Pairing of 19 active protons in the orbits above ²⁰⁸Pb: quasi-spin bounds

Above a frozen core, the model keeps four levels (h9/2, f7/2, i13/2, f5/2) at ε = 0, 0.9, 1.6, 2.8 MeV, with room for 5, 4, 7, 3 time-reversed pairs. Of the 19 protons, one in f5/2 stays unpaired (seniority 1), and its fixed energy 2.8 is left out. With p_j pairs in level j, and S₊ = Σ S_j₊ creating a pair in any state,
H = 1.8 p₂ + 3.2 p₃ + 5.6 p₄ − G S₊S₋, G = 0.25 MeV.
Bound the lowest energy E in this sector.

Bounds are rounded outwards (lower ones down, upper ones up), and the terms that go into them to the safe side. Gaps come from the printed numbers, unless stated otherwise.

Blocking leaves Ω = 5, 4, 7, 2 places for 9 pairs. The levels are quasi-spins 5/2, 2, 7/2, 1, with S_j₊S_j₋ = p_j(Ω_j − p_j + 1). The Fermi sea p = (5, 4, 0, 0) gives E ≤ 7.2 − 0.25·(5·1 + 4·1) = 4.95. The total quasi-spin is ≤ 9, so its Casimir gives S₊S₋ ≤ 9·10 = 90 and E ≥ 7.2 − 0.25·90 = −15.3. The state φ that attains 90 fills each level to 1/2, and has energy (1/2)·40.8 − 22.5 ≤ −2.10.

Pair vibrations (RPA). Close the lowest two levels, with nine pairs and energy 7.2. Let b = S_j₋/√Ω_j above and S_j₊/√Ω_j below. Then b†b is at most the number of excitations and [b, b†] ≤ 1, so Bogoliubov's sum of squares for true bosons, if stable, still bounds H from below. Give the bosons the coupling 0.055, and bound the other 0.195 of G by the Casimir. The modes solve
5/z + 4/(z − 1.8) + 7/(3.2 − z) + 2/(5.6 − z) = 1/0.055.
At z = 2.37 the left side is at most 2.1098 + 7.0176 + 8.4338 + 0.6192 < 1/0.055, so this chemical potential is stable, and the roots below that are ≤ 0.278 and 2.37. Their shifts from the closed levels give the zero-point energy, so E ≥ 7.2 − (0.278 − 0) − (2.37 − 1.8) − 0.195·90 ≥ −11.20.

Cauchy–Schwarz. With weights w = 0.28, 0.24, 0.37, 0.11 of sum 1, S₊S₋ ≤ Σ S_j₊S_j₋/w_j, so H ≥ Σ f_j(p_j) with convex f_j:
f₁ = −(0.25/0.28) p(6 − p), increments −4.46, −2.68, −0.89, 0.89, 2.68
f₂ = 1.8 p − (0.25/0.24) p(5 − p), increments −2.37, −0.28, 1.80, 3.88
f₃ = 3.2 p − (0.25/0.37) p(8 − p), increments −1.53, −0.18, 1.17, 2.52, 3.88, 5.23, 6.58
f₄ = 5.6 p − (0.25/0.11) p(3 − p), increments 1.05, 5.60
The 9 smallest increments end at 1.05 (next: 1.17) and give p = (4, 2, 2, 1), so E ≥ −7.143 − 2.65 − 1.709 + 1.054 ≥ −10.45.

Two-level pieces. Write H as a sum of three pieces, each with one step of the spectrum and a share of G, so that E is at least the sum of their minima. With q pairs above level k, a piece is tridiagonal in q, for two quasi-spins that Perron–Frobenius makes maximal.
k | piece | quasi-spins | q | lowest ≥
1 | 1.8 q − 0.105 S₊S₋ | 5/2, 13/2 | 4 to 9 | 0.708
2 | 1.4 q − 0.1025 S₊S₋ | 9/2, 9/2 | 0 to 9 | −4.195
3 | 2.4 q − 0.0425 S₊S₋ | 8, 1 | 0 to 2 | −3.170
Piece 1 has diagonal (2.475, 3.435, 4.815, 6.615, 8.835, 11.475) and off-diagonal −0.105·(15, √384, 21, √384, 15). Shifted by −0.708, its pivots are 1.77, 1.32, 0.907, 0.548, 0.407, 4.7 > 0.
Piece 3 has diagonal (−3.06, −0.745, 1.74) and off-diagonal −0.0425·(12, 12). Shifted by 3.170, its pivots are 0.110, 0.0605, 0.61 > 0.
Summing all three, E ≥ −6.66.

Barta. No off-diagonal element of H is positive, so E is at least the least local energy Hψ/ψ of any ψ > 0. With the amplitude Π x_j^p_j on each placement of the 9 pairs, Hψ/ψ = Σ 2ε_j p_j − G[9 + (Σ p_j/x_j)(Σ (Ω_j − p_j) x_j)]. For x = 1, 0.739, 0.509, 0.385, the five lowest of the 82 fillings p and the highest are
(2, 0, 7, 0): 22.4 − 0.25·(9 + 15.753·6.726) ≥ −6.34
(5, 0, 4, 0): 12.8 − 0.25·(9 + 12.859·5.253) ≥ −6.34
(0, 0, 7, 2): 33.6 − 0.25·(9 + 18.948·7.956) ≥ −6.34
(5, 4, 0, 0): 7.2 − 0.25·(9 + 10.413·4.333) ≥ −6.33
(5, 1, 3, 0): 11.4 − 0.25·(9 + 12.2471·5.023) ≥ −6.23
(2, 4, 1, 2): 21.6 − 0.25·(9 + 14.573·6.054) ≥ −2.71
So E ≥ −6.34.

The projected BCS state (S₁₊ + 0.67 S₂₊ + 0.48 S₃₊ + 0.29 S₄₊)⁹|blocked⟩/9! has a squared norm of about 19.3, the t⁹ coefficient of (1 + t)⁵ (1 + 0.4489 t)⁴ (1 + 0.2304 t)⁷ (1 + 0.0841 t)². It has ⟨p⟩ ≈ 3.74, 2.23, 2.68, 0.354 and, from unrounded values, Σ 2ε_j⟨p_j⟩ ≤ 14.57015 and ⟨S₊S₋⟩ ≥ 78.90287, so E ≤ 14.57015 − 0.25·78.90287 ≤ −5.1555. Barta's least and greatest local energies Hψ/ψ for a converged ψ > 0 (82 components, 10 ms) give −5.1601 ≤ E ≤ −5.1600, with ⟨p⟩ ≈ 3.74, 2.23, 2.67, 0.359. That upper bound is a gain of 10.11 MeV on the sea, of which this projected state misses 0.045%.

The column G = 0.25 gives the gap from each lower bound above to −5.1600, as a share of that gain. The other two use their own gains, and retuned, unrounded bounds.
method | G = 0.0625 | G = 0.25 | G = 1 | time
Casimir | 1712% | 100% | 18% | <1 ms
bosons | 243% | 60% | 12% | 70 ms
Cauchy–Schwarz | 390% | 52% | 37% | 30 ms
two-level pieces | 197% | 15% | 0.78% | 30 ms
Barta | 247% | 12% | 0.65% | 30 ms